Lower bounds from smaller clusters, for charges (−1, −1, −1, −1, +4) of masses (10, 10, 10, 10, 1)

Five point charges move in continuous three-dimensional space, with H = Σ pᵢ²/2mᵢ + Σᵢ<ⱼ qᵢqⱼ/rᵢⱼ and ħ = 1. Particles 1 to 5 have charges −1, −1, −1, −1, +4 and masses 10, 10, 10, 10, 1. E is the bottom of the spectrum, at zero total momentum. No exclusion principle is imposed, as if identical particles were bosons or all had different internal states. Labels such as 15 name groups of particles. Bound E by splitting H.

Bounds are rounded outwards (lower ones down, upper ones up). Gaps, and percentages of them, come from the printed numbers.

If H is split into pieces, E is at least the sum of their ground energies. An attraction −g/r with kinetic energy νk²/2, where the momentum k is conjugate to the separation, has the ground energy −g²/(2ν). An isolated pair has ν = 1/mᵢ + 1/mⱼ:
attracting pairs | g | ν | energy alone
15, 25, 35, 45 | 4 | 1.1 | −80/11

Drop the repulsions (12, 13, 14, 23, 24, 34) and divide each particle's kinetic energy equally among its attractions. Rounded down, the pairs get ν₁₅ = ν₂₅ = ν₃₅ = ν₄₅ = 0.35, so E ≥ −½[4 × 16/0.35] ≥ −91.429. Tuning the shares was found to gain under 1%.

At zero total momentum p₁ can be eliminated, and any combination Σcₙpₙ with cⱼ − cᵢ = 1 (and c₁ = 0) is conjugate to the separation of i and j. A semidefinite program picks
k₁₅ = 0.425p₂ + 0.425p₃ + 0.425p₄ + p₅, ν₁₅ = 0.552
k₂₅ = −0.425p₂ + 0.575p₅, ν₂₅ = 0.552
k₃₅ = −0.425p₃ + 0.575p₅, ν₃₅ = 0.552
k₄₅ = −0.425p₄ + 0.575p₅, ν₄₅ = 0.552
To three decimals, Σνk² is 0.199p₂² + 0.199p₃² + 0.199p₄² + 1.1p₅² + 0.199p₂·p₃ + 0.199p₂·p₄ + 0.199p₂·p₅ + 0.199p₃·p₄ + 0.199p₃·p₅ + 0.199p₄·p₅, and twice the kinetic energy is 0.2p₂² + 0.2p₃² + 0.2p₄² + 1.1p₅² + 0.2p₂·p₃ + 0.2p₂·p₄ + 0.2p₂·p₅ + 0.2p₃·p₄ + 0.2p₃·p₅ + 0.2p₄·p₅. Unrounded, the latter minus the former is positive semidefinite. So E ≥ −½[4 × 16/0.552] ≥ −57.972.

A triple can also keep part of a repulsion. Each takes a positive part of the kinetic form, which fixes its three ν (rounded here, with their shares of the isolated values; the rest of each is spent in triples that lack that pair). Its energy is at least inf (hφ)/φ for its Hamiltonian h and any φ > 0 (Barta). Here log φ is a polynomial of 255 terms in compactified distances, and Bernstein expansions verify the infimum. With optimized shares:
125 (and likewise 135, 145, 235, 245, 345): potential −(4/3)/r₁₅ − (4/3)/r₂₅ + 1/r₁₂, with ν₁₅ = 0.2661 (24%), ν₂₅ = 0.2661 (24%), ν₁₂ = 0.0261 (13%). Its pair 15 alone would have −3.340, and the triple is above −4.5899.
So E ≥ −6 × 4.5899 ≥ −27.540.

From above, 300 correlated Gaussians give E ≤ −24.158, in ball arithmetic. Relative to that energy:
pieces | E ≥ | gap | seconds
pairs, equal shares | −91.429 | 278% | –
pairs, mixed momenta | −57.972 | 140% | 0.03
triples | −27.540 | 14% | 30
Thus −27.540 ≤ E ≤ −24.158, from the row for triples. Triples close 90% of the gap that pairs leave.

The rest is uncertified. The triples' own trial energies add up to −27.471, so up to about 2.0% of their gap comes from bounding them, and the rest from the splitting. With the repulsions dropped, the best triples would give about −55.7. In the Gaussian state the repulsion is 19.7 (12, 13, 14, 23, 24, 34), or 58% of the pairs' gap of 33.814.

The relaxations' optimal ⟨1/r⟩, beside the Gaussian state's:
pairs | coupling | pairs' optimum | triples' optimum | Gaussians
12, 13, 14, 23, 24, 34 | +1 | dropped | 2.9 | 3.29
15, 25, 35, 45 | −4 | 7.25 | 4.5 | 4.25